Bounds on the spin states of a ligand-centred triangle of three spin-1/2 ions, with an extra electron

The cluster has five orbitals and eight electrons, with model parameters in eV:
- ions A, B and C: orbital d₁ at ε = 0; U = 3
- ligand L: orbitals x and y at ε = 0; no interaction
Each atom has Σ εᵢnᵢ + U Σ nᵢ↑nᵢ↓. The hopping −t Σσ (c†ᵢσ cⱼσ + h.c.) has t = 1 for A(d₁)–L(x); t = −0.5 for B(d₁)–L(x) and C(d₁)–L(x); t = 0.87 for B(d₁)–L(y); t = −0.87 for C(d₁)–L(y).

E(S) is this finite model's lowest energy with total spin S, measured from 3 eV, the rounded minimum without hopping. Which spin is lowest, and how much of the Hilbert space does a proof need?

Bounds are rounded outwards (lower ones down, upper ones up, after a tiny safety margin that can shift even round values). Differences and percentages come from the printed numbers, and those marked ≤ are rounded up.

Write n(s) for an atom with n electrons and spin s. The atomic multiplets used below are
- A, B and C: 0(0) at 0; 1(1/2) at 0; 2(0) at 3
- L: 0 for any filling

Sort the states of spin S into classes by the multiplet on each atom, merging classes that differ by a symmetry of the bond pattern. If a state's parts have lengths xₖ, then ⟨H⟩ ≥ Σ fₖxₖ² − 2Σ τₖₗxₖxₗ, where fₖ is class k's atomic energy and τₖₗ, for l < k, is the norm of the hopping between two classes. So this comparison matrix's lowest eigenvalue bounds E(S) from below. The matrix has four classes for S = 0 and three classes for S = 1.

class | A B C L | f | τ to earlier rows, S = 0 | τ to earlier rows, S = 1 | x² at the bound, S = 1 | true weight
1 | 2(0) 1(1/2) 1(1/2) 4(0) | 0 | – | – | 0.787 | 0.787
2 | 2(0) 2(0) 0(0) 4(0) | 3 | – | no such state | – | –
3 | 2(0) 2(0) 1(1/2) 3(1/2) | 3 | 1.59 to 1, 1.42 to 2 | 1.74 to 1 | 0.200 | 0.200
4 | 2(0) 2(0) 2(0) 2(0) | 6 | 1.74 to 3 | no such state | – | –
5 | 2(0) 2(0) 2(0) 2(1) | 6 | no such state | 1.74 to 3 | 0.013 | 0.013

With their entries unrounded, the matrices' lowest eigenvalues are at least −0.8657 and −0.8766. Next, keep all states below a cut in f. Alone they give an upper bound. Keeping their coupling to the rest, whose own block is replaced by floors from its comparison matrix, gives a lower bound. For S = 1 the cuts keep 3 and 9 of 10 states. The last row is a verified diagonalization, and the others took 0.04 s in all.

method | E(0) | E(1)
classes by charge alone | ≥ −0.866 | ≥ −0.877
classes by multiplet | ≥ −0.866 | ≥ −0.877
cut at 1 eV | [−0.866, 0.001] | [−0.877, 0.001]
cut at 6 eV | [−0.759, −0.692] | [−0.877, −0.794]
all states | [−0.7587, −0.7586] | [−0.8766, −0.8765]

For S = 1 the multiplet bound misses by at most 0.0001 eV. The ground state is a triplet, and the singlet is 117.8 to 118.0 meV higher. Given its upper bound, the rows down to classes by charge alone already exclude the other spin shown.

With every hopping scaled, the bound by multiplet and a numerical eigenvector give these brackets.

factor | E(0) | E(1) | width/|E(1)|
0.25 | [−0.05272, −0.05197] | [−0.06215, −0.06214] | ≤0.02%
0.5 | [−0.215, −0.203] | [−0.24144, −0.24143] | ≤0.01%
1.5 | [−1.854, −1.561] | [−1.74996, −1.74995] | ≤0.01%
2 | [−3.017, −2.520] | [−2.75417, −2.75415] | ≤0.01%